When does the tail 1/r⁶ − 1/r⁷ outside a hard core first bind in two dimensions, |m| = 1? Pointwise and averaged bounds

Take H = −∇² − g v(r) (ħ = 1, mass ½) in the continuum in two dimensions, with v(r) = 1/r⁶ − 1/r⁷ outside a hard core at r = 1, where the wavefunction vanishes. Bound states with |m| = 1 appear at g = g₁, g₂, …. Write the radial function at zero energy as f/r, and bound g₁ by iterating from f₀ = 1. Compare the start 1 − 1/r⁴, and the case of |m| = 2.

Bounds are rounded outwards (lower ones down, upper ones up), and Temple's parameter ρ is rounded down. Errors and gaps come from the printed numbers.

Let h = Gf be the bounded solution of −h″ + h′/r = v f with h(1) = 0. G has a positive kernel and eigenvalues 1/gⱼ, so g₁ lies between the extremes of f/Gf for any positive f (Collatz–Wielandt). Put fₙ₊₁ = Gfₙ.

v f₀ = 1/r⁶ − 1/r⁷
f₁ = 11/840 − 1/(24r⁴) + 1/(35r⁵)
f₀/f₁ has its minimum 1/(11/840) = 840/11 ≈ 76.364 at r = ∞, and diverges at r = 1. Indeed f₀ − (840/11)f₁ = z⁴(35 − 24z)/11 ≥ 0, with z = 1/r.
v f₁ = 11/(840r⁶) − 11/(840r⁷) − 1/(24r¹⁰) + 59/(840r¹¹) − 1/(35r¹²)
f₂ = 5683/46569600 − 11/(20160r⁴) + 11/(29400r⁵) + 1/(1920r⁸) − 59/(83160r⁹) + 1/(4200r¹⁰)
f₁/f₂ has its minimum (11/840)/(5683/46569600) = 609840/5683 ≈ 107.31 at r = ∞, and has its maximum, from the slopes, (1/42)/(29/194040) = 4620/29 ≈ 159.31 at r = 1. Then f₃ and f₄ are found in the same way, but not written out.

G is symmetric, so aᵢ₊ⱼ = ∫₁^∞ v fᵢ fⱼ dr/r depends only on i + j, and each aₖ/aₖ₊₁ is a Rayleigh quotient above g₁.
a₀ = 1/6 − 1/7 = 1/42 ≈ 0.02380952
a₁ = 11/5040 − 11/5880 − 1/240 + 59/9240 − 1/420 = 29/194040 ≈ 0.0001494537, a₀/a₁ = 4620/29 ≈ 159.3103
a₂ = 11/9329600 ≈ 1.179043×10⁻⁶, a₁/a₂ = 138040/1089 ≈ 126.7585
a₃ ≈ 9.618379×10⁻⁹, a₂/a₃ = 286777260/2339467 ≈ 122.5823
a₄ ≈ 7.899436×10⁻¹¹, a₃/a₄ ≈ 121.7603

Temple's inequality needs a number ρ ≤ g₂. Here Tr G = ∫₁^∞ r v (1 − 1/r²) dr/2 = 11/840 ≈ 0.013095, so g₁ ≤ a₁/a₂ ≤ 126.8 gives g₂ ≥ 1/(11/840 − 1/126.8) ≥ 191. With ρ = 191, g₁ ≥ (ρaₖ₊₁ − aₖ)/(ρaₖ₊₂ − aₖ₊₁) if the numerator is positive, and k = 0 gives about 0.00473614/0.0000757435. The row for fₙ gives the extremes of fₙ₋₁/fₙ, and then Temple's lower and Rayleigh's upper bound from the unrounded moments up to a₂ₙ, each pair with its relative gap.

iterate | least ratio | greatest | gap/g₁ | Temple | Rayleigh | gap/g₁
f₁ | 76 | none | open | 62 | 126.8 | 53%
f₂ | 107 | 160 | 44% | 120.3 | 121.77 | 1.2%
f₃ | 117.5 | 126.8 | 7.7% | 121.465 | 121.538 | 0.060%
f₄ | 120.5 | 122.6 | 1.7% | 121.5220 | 121.52602 | 0.0033%

A validated node count gives 121.525326 < g₁ < 121.525327, and g₂ ≈ 516.7. Measured from the middle of that interval, the last step divided the least ratio's error by 3.9 and Rayleigh's by 18. Knowing g₂ ≥ 516 would raise Temple's bound at f₂ to 121.506, and cut its error from 1.0% to 0.016%.

Starting instead from f₀ = 1 − 1/r⁴:
v f₀ = 1/r⁶ − 1/r⁷ − 1/r¹⁰ + 1/r¹¹
f₁ = 593/55440 − 1/(24r⁴) + 1/(35r⁵) + 1/(80r⁸) − 1/(99r⁹)
f₀/f₁ has its minimum 1/(593/55440) = 55440/593 ≈ 93.491 at r = ∞, and has its maximum, from the slopes, 4/(17/1155) = 4620/17 ≈ 271.76 at r = 1. Indeed f₀ − (55440/593)f₁ = z⁴(1 − z)(1717 + 133z + 133z² + 133z³ − 560z⁴)/593 ≥ 0, with z = 1/r.
v f₁ = 593/(55440r⁶) − 593/(55440r⁷) − 1/(24r¹⁰) + 59/(840r¹¹) − 1/(35r¹²) + 1/(80r¹⁴) − 179/(7920r¹⁵) + 1/(99r¹⁶)
f₂ = 57037/605404800 − 593/(1330560r⁴) + 593/(1940400r⁵) + 1/(1920r⁸) − 59/(83160r⁹) + 1/(4200r¹⁰) − 1/(13440r¹²) + 179/(1544400r¹³) − 1/(22176r¹⁴)
f₁/f₂ has its minimum (593/55440)/(57037/605404800) = 6475560/57037 ≈ 113.53 at r = ∞, and has its maximum, from the slopes, (17/1155)/(71/646800) = 9520/71 ≈ 134.08 at r = 1.
a₀ = 1/6 − 1/7 − 1/5 + 2/11 + 1/14 − 1/15 = 4/385 ≈ 0.01038961
a₁ = 16613/202771800 ≈ 0.00008192954, a₀/a₁ = 2106720/16613 ≈ 126.8115
a₂ ≈ 6.681087×10⁻⁷, a₁/a₂ ≈ 122.6291
So a₁/a₂ gives g₁ ≤ 122.7, an error of 0.97% instead of 4.3%, and f₁/f₂ lies between 113.5 and 135, a gap of 18% instead of 44%.

For |m| = 2, the radial function is f/r², −h″ + 3h′/r = v f with h(1) = 0, and aᵢ₊ⱼ = ∫₁^∞ v fᵢ fⱼ dr/r³. From f₀ = 1:
v f₀ = 1/r⁶ − 1/r⁷
f₁ = 13/1440 − 1/(32r⁴) + 1/(45r⁵)
f₀/f₁ has its minimum 1/(13/1440) = 1440/13 ≈ 110.77 at r = ∞, and diverges at r = 1. Indeed f₀ − (1440/13)f₁ = z⁴(45 − 32z)/13 ≥ 0, with z = 1/r.
v f₁ = 13/(1440r⁶) − 13/(1440r⁷) − 1/(32r¹⁰) + 77/(1440r¹¹) − 1/(45r¹²)
f₂ = 569/10483200 − 13/(46080r⁴) + 13/(64800r⁵) + 1/(3072r⁸) − 77/(168480r⁹) + 1/(6300r¹⁰)
f₁/f₂ has its minimum (13/1440)/(569/10483200) = 94640/569 ≈ 166.33 at r = ∞, and has its maximum, from the slopes, (1/72)/(89/1886976) = 26208/89 ≈ 294.47 at r = 1.
a₀ = 1/8 − 1/9 = 1/72 ≈ 0.01388889
a₁ = 13/11520 − 13/12960 − 1/384 + 77/18720 − 1/630 = 89/1886976 ≈ 0.00004716541, a₀/a₁ = 26208/89 ≈ 294.4719
a₂ = 5807/27005239296 ≈ 2.150323×10⁻⁷, a₁/a₂ = 16558272/75491 ≈ 219.3410
a₃ ≈ 1.0344938×10⁻⁹, a₂/a₃ ≈ 207.8624
a₄ ≈ 5.0443786×10⁻¹², a₃/a₄ ≈ 205.0785
Tr G² = 1021/37739520 ≈ 0.000027054 and g₁ ≤ a₁/a₂ ≤ 219.4 allow ρ = 399. Temple's quotient at f₂ is about (1.97731×10⁻⁷)/(9.78213×10⁻¹⁰), so the moments give 202.1 ≤ g₁ ≤ 205.1, while f₁/f₂ lies between 166 and 295. These gaps are 1.5% and 63% of the node count's g₁ ≈ 204.0.